Delsarte–Yudin bounds for 112 axes on ℝP⁶ with the Coulomb repulsion 1/r

N = 112 undirected axes in ℝ⁷ act as classical particles. Two at an angle θ have the distance r = sin θ. The energy E sums 1/r over all 6216 pairs, and E₀ is its minimum.

Bounds are rounded outwards (lower ones down, upper ones up). Gaps come from the printed bounds.

With t = cos²θ, a pair has f(t) = 1/(1 − t)^(1/2). The zonal polynomials of ℝP⁶ are P₁ = (7t − 1)/6, P₂ = (33t² − 18t + 1)/16, P₃ = (143t³ − 143t² + 33t − 1)/32, P₄ = (4199t⁴ − 6188t³ + 2730t² − 364t + 7)/384, … By the addition theorem, each structure factor S_k = 1 + (1/56) Σ_pairs P_k(t) is a sum of squares. For h = Σ c_k P_k,
E = 6272 c₀ − 56 h(1) + Σ_pairs (f − h) + 56 Σ_(k≥1) c_k S_k,
so E₀ ≥ 6272 c₀ − 56 h(1) if h ≤ f and c₁, c₂, … ≥ 0.

Where should h touch f? The uniform moments are ⟨t^j⟩ = 1/7, 1/21, 5/231, 5/429, … If S₁ to S_m vanished, a particle's 111 partners would have Σ t^j = 112⟨t^j⟩ − 1 = 15, 13/3, 47/33, 131/429, … up to j = m. Rule m, the Gauss or Radau quadrature for these sums, puts w partners at each root t of a polynomial. As f's derivatives are nonnegative, its Hermite interpolant there is an h ≤ f. Each has c_k ≥ 0, and proves E₀ ≥ 56 Σ w f. The last column is the rule's own 1 + Σ w P_(m+1)(t), which no real configuration can make negative. All entries are calculated from the unrounded t and w.
m | polynomial | t (w) | f(t) | lower bound | S_(m+1)
1 | 37t − 5 | 5/37 (111) | 1.075 | 6684.0 | −4.8
2 | t(45t − 13) | 0 (59.08), 0.289 (51.92) | 1.000, 1.186 | 6756.40 | −0.77
3 | 99t² − 36t + 1 | 1/33 (72.6), 1/3 (38.4) | 1.016, 1.225 | 6762.32 | 1.8
At m = 4, the rule has a root outside (0, 1). Rule 3 has S₅ = 1.3, S₆ = 0.081, S₇ = 1.7, S₈ = 0.76, S₉ = 1.0, and nothing negative up to k = 16, so by duality those degrees add nothing.

For an explicit h of degree 3, round the nodes to 0.05, 0.05, 0.35, 0.35 (doubled where h is tangent). Calculated unrounded and shown to 6 decimals, f's divided differences are
order 0: 1.025978, 1.025978, 1.240347, 1.240347
order 1: 0.539989, 0.714563, 0.954113
order 2: 0.581916, 0.7985
order 3: 0.721948
h = 1.025978 + 0.539989(t − 0.05) + 0.581916(t − 0.05)² + 0.721948(t − 0.05)²(t − 0.35)
= 0.999802 + 0.50887t + 0.257039t² + 0.721948t³
= 1.100364 + 0.75108 P₁ + 0.47466 P₂ + 0.161555 P₃.
Here f − h = (t − 0.05)²(t − 0.35)² f⁽⁴⁾(ξ)/24 ≥ 0, h(1) = 2.487659 and E₀ ≥ 6762.1.

The best of 732 numerical descents has, numerically, 85 kinds of site, with t from 0 to 0.490. Its verified energy gives 6762.32 ≤ E₀ ≤ 6763.49. Random positions average 6865.4, so the correlation energy (the amount that the upper bound saves) is 101.9. Relative to the correlation energy, the gap is 78% at degree 1, 7.0% at 2 and 1.1% at 3.

Of the remaining gap of 1.17, Σ (f − h) supplies 75.6% (all shares are uncertified, and from unrounded values). Here the trial's pairs are assigned to the relaxed optimum's nearest shell in t:
r | partners, relaxed | partners, trial | share of gap
0.816 | 38.4 | 38.82 | 51.2%
0.985 | 72.6 | 72.18 | 24.4%
The S_k supply 24.4%. Forbidding P_k at degree 3 adds the last column to the relative gap. A 0 means zero within the solvers' tolerance.
k | c_k | relaxed S_k | trial S_k | share of gap | loss
1 | 0.747 | 0 | 5.0×10⁻⁵ | 0.2% | 462%
2 | 0.463 | 0 | 0.0011 | 2.3% | 77%
3 | 0.149 | 0 | 0.030 | 21.9% | 5.8%

No slack term can exceed the gap, so a ground state has every r ≥ 0.29 (by interval bounds on the last f − h; the trial's least is 0.714) and S₁ ≤ 1.17/(56c₁) ≤ 0.028.